Closed-walk bounds for the Γ-matrix Kitaev model on the bilayer Lieb lattice, K = (1, 1, 1)

Spins 3/2, each with five anticommuting Hermitian matrices Γ that square to 1, sit on the infinite bilayer Lieb lattice. Its 2D cell has six sites (A1, A2, B1 to B4), and B1(0,1) is B1 shifted by (0,1) cells. Each cell's eleven bonds form three symmetry classes:
class 1, K₁ = 1: A1–B1, A1–B1(0,1), A1–B3, A1–B3(−1,0), A2–B2, A2–B2(0,1), A2–B4, A2–B4(−1,0) (in a layer, making separate nets)
class 2, K₂ = 1: A1–A2 (rungs, making dimers)
class 3, K₃ = 1: B1–B2, B3–B4 (rungs, making dimers)
A site uses a different Γ for each of its bonds in H = Σ K ΓᵢΓⱼ. Bound the ground-state energy per site, e, without assuming a flux sector.

Bounds are rounded outwards (lower ones down, upper ones up), and any percentage after “over” down. Gaps come from the printed bounds.

Kitaev's mapping turns H into free Majorana fermions with conserved bond signs uᵢⱼ = −uⱼᵢ = ±1. For the best signs, e = −⟨|ε|⟩/2, averaged over the eigenvalues ε of Mᵢⱼ = iKuᵢⱼ. Row sums show |ε| ≤ 5. The moments μₙ = ⟨εⁿ⟩ count closed walks, and odd loops cancel against their reverses. Let w₁, w₂, w₃, w₄, w₅, w₆, w₇ be the mean product of iu around these loops, from −1 (π flux) to 1:
w₁: A1–A2–B2–B1, four squares a cell
w₂: A1–B1–B2–A2–B4–B3, four hexagons a cell
w₃: A1–A2–B4–A2(1,0)–A1(1,0)–B3, two hexagons a cell
w₄: A1–B1–B2–A2–B2(0,1)–B1(0,1), two hexagons a cell
w₅: A1–B1–B2–A2–B4–A2(1,0)–A1(1,0)–B3, eight octagons a cell
w₆: A1–B1–B2–A2–B2(0,1)–A2(0,1)–A1(0,1)–B1(0,1), four octagons a cell
w₇: A1–B3–A1(1,0)–B1(1,1)–A1(1,1)–B3(0,1)–A1(0,1)–B1(0,1), two octagons a cell
With ΣK² = 5 at A1 and 3 at B1,
  μ₂ = 11/3
  μ₄ = 25 + (16/3)w₁
  μ₆ = 611/3 + 96w₁ + 8w₂ + 4w₃ + 4w₄
  μ₈ = 5419/3 + (3968/3)w₁ + (544/3)w₂ + 112w₃ + (272/3)w₄ + (64/3)w₅ + (32/3)w₆ + (16/3)w₇

Cauchy–Schwarz gives e ≥ −√μ₂/2 ≥ −0.9575. An even polynomial that touches t = |ε| from above at 3/2 and 5/2 uses more:
  17775 + 15244t² − 1328t⁴ + 64t⁶ − 30720t = (2t − 3)²(2t − 5)²(79 + 32t + 4t²) ≥ 0.
Averaging gives 30720⟨|ε|⟩ ≤ 160513/3 − (2816/3)w₁ + 512w₂ + 256w₃ + 256w₄, which is at most 55467, at w₁ = −1, w₂ = 1, w₃ = 1 and w₄ = 1. So e ≥ −18489/20480 > −0.9028.

For a trial sector, take u = 1 along each bond as listed, but −1 on A1–A2, A1(0,1)–B1(0,1), A2(0,1)–B2(0,1) and A1(0,1)–A2(0,1), repeated by (1,1) and (1,−1). Then w₁ = −1, w₂ = 1, w₃ = 1, w₄ = 1, w₅ = −1, w₆ = −1 and w₇ = −1, and this sector has μ₄ = 59/3 and μ₆ = 371/3. Hölder's inequality gives e ≤ −√(μ₂³/μ₄)/2 ≤ −0.7916, and polynomials under |ε| of degree 8, 12 and 60 give −0.8739, −0.8903 and −0.8960. An uncertified band sum is −0.8961.

Any even polynomial above |ε| on [0, 5] bounds e from below once every loop is given its worst flux. A linear program picks one of each degree, and Sturm's theorem checks it. The last two columns describe the uncertified optimum, and like the gap they use the loop relations.
degree | loop types | e ≥ | with loop relations | relative gap to −0.8960 | touches at t | w₁, w₂, w₃, w₄
2 | 0 | −0.9575 | −0.9575 | 6.9% | 1.9 | –
4 | 1 | −0.9399 | −0.9399 | 4.9% | 1.8, 5.0 | −1
6 | 4 | −0.9010 | −0.9010 | 0.56% | 1.3, 2.6 | −1, 1, 1, 1
8 | 7 | −0.9002 | −0.9002 | 0.47% | 1.2, 2.6, 5.0 | −1, 1, 1, 1
10 | 22 | −0.9002 | −0.8968 | 0.089% | 1.1, 2.1, 2.7 | −0.99, 1, 1, 1
12 | 67 | −0.9002 | −0.8965 | 0.056% | 1.1, 1.9, 2.7, 5.0 | −1.00, 1, 1, 1
14 | 230 | −0.9001 | −0.8962 | 0.022% | 1.0, 1.8, 2.6, 2.9 | −1.00, 1, 1, 1
The 14020 loop relations at degree 14 are among the linear inequalities that follow when two loops' signs fix that of a third.

The best lower bound is the table's entry for degree 14 with loop relations, from a separate polynomial that isn't printed. So −0.8962 ≤ e ≤ −0.8960. At degree 14 with the loop relations, w₁ ≥ −0.99 would force e ≥ −0.8959, so over 99% of those squares have π flux; and w₂ ≤ 0.98 would force e ≥ −0.8956, so over 99% of those hexagons have zero flux; and w₃ ≤ 0.98 would force e ≥ −0.8958, so over 99% of those hexagons have zero flux. Only w₁, w₂ and w₃ were tested in this way.